Onsager's bound for 18 ions in an anisotropic harmonic trap

18 classical point ions move in three dimensions: 12 of kind A (charge q = 1) and 6 of kind B (charge q = 4). A pair at distance r has the energy qq′/r, and the trap gives each particle q(x² + y² + 4z²)/2. Enclose the lowest energy E₀.

Bounds are rounded outwards (lower ones down, upper ones up), and the balanced spring constants down. Gaps come from the printed bounds.

Onsager's idea is to smear each charge over a ball of radius a. By Newton's theorem that can only lower the repulsions, and it adds the self-energy 3q²/(5a). The result is a charged fluid, whose energy is convex in its density, so it can't lie below the fluid's equilibrium.

The fluid. A uniform ellipsoid with charge Q = 36 cancels the trap if its semi-axes have the product 3Q/6 = 18 and its depolarizing factors are 1/6, 1/6 and 2/3. The semi-axes X, Y, Z = 3.94386, 3.94386, 1.15726 balance spring constants of 0.99999, 0.99999, 3.99998, just below the true ones, which keeps the bound valid. Its energy is 0.9Q² R_F(X², Y², Z²) = 1166.4 × 0.337638 ≈ 393.82, with Carlson's elliptic integral.

Smearing also raises a particle's trap energy by (3/5)qa². The two costs are least at a³ = (1/2)q, when the ball has the fluid's density, and then total 0.9q²/a. The table uses the unrounded a.
kind | a | cost each | cost in all
A | 0.7937 | 1.13393 | 13.61
B | 1.2599 | 11.42929 | 68.58
Subtracting 82.19 gives E₀ ≥ 311.63.

The best of 300 numerical descents gives 311.63 ≤ E₀ ≤ 312.94. Smearing adds 9.131 to each of its second moments Σqx², which the table compares with the fluid's.
axis | fluid's edge | farthest particle | fluid's moment | crystal's | smeared crystal's
x | 3.94 | 2.77 | 112.0 | 101.4 | 110.5
y | 3.94 | 3.19 | 112.0 | 100.7 | 109.8
z | 1.16 | 0.64 | 9.643 | 1.620 | 10.75

Overlapping balls account for 7.7% of the gap (uncertified, from unrounded values): 8 AA pairs within 1.59, the closest at 1.27 (0.5%); 30 AB pairs within 2.05, the closest at 1.65 (3.7%) and 6 BB pairs within 2.52, the closest at 2.13 (3.5%). The rest is the smeared crystal's energy above the fluid's. Relative to the correlation energy, 80.88, by which the crystal undercuts the 393.82 of the fluid, the gap is 1.6%. Other shapes, each at its best size, do no better:
smearing | lower bound | gap
hollow spheres | 307.53 | 6.7%
Gaussian clouds | 308.85 | 5.1%
balls of one radius, 1.145 | 308.90 | 5.0%

By the virial theorem the trap holds a third of E₀, so in any ground state its energy is between 103.87 and 104.32.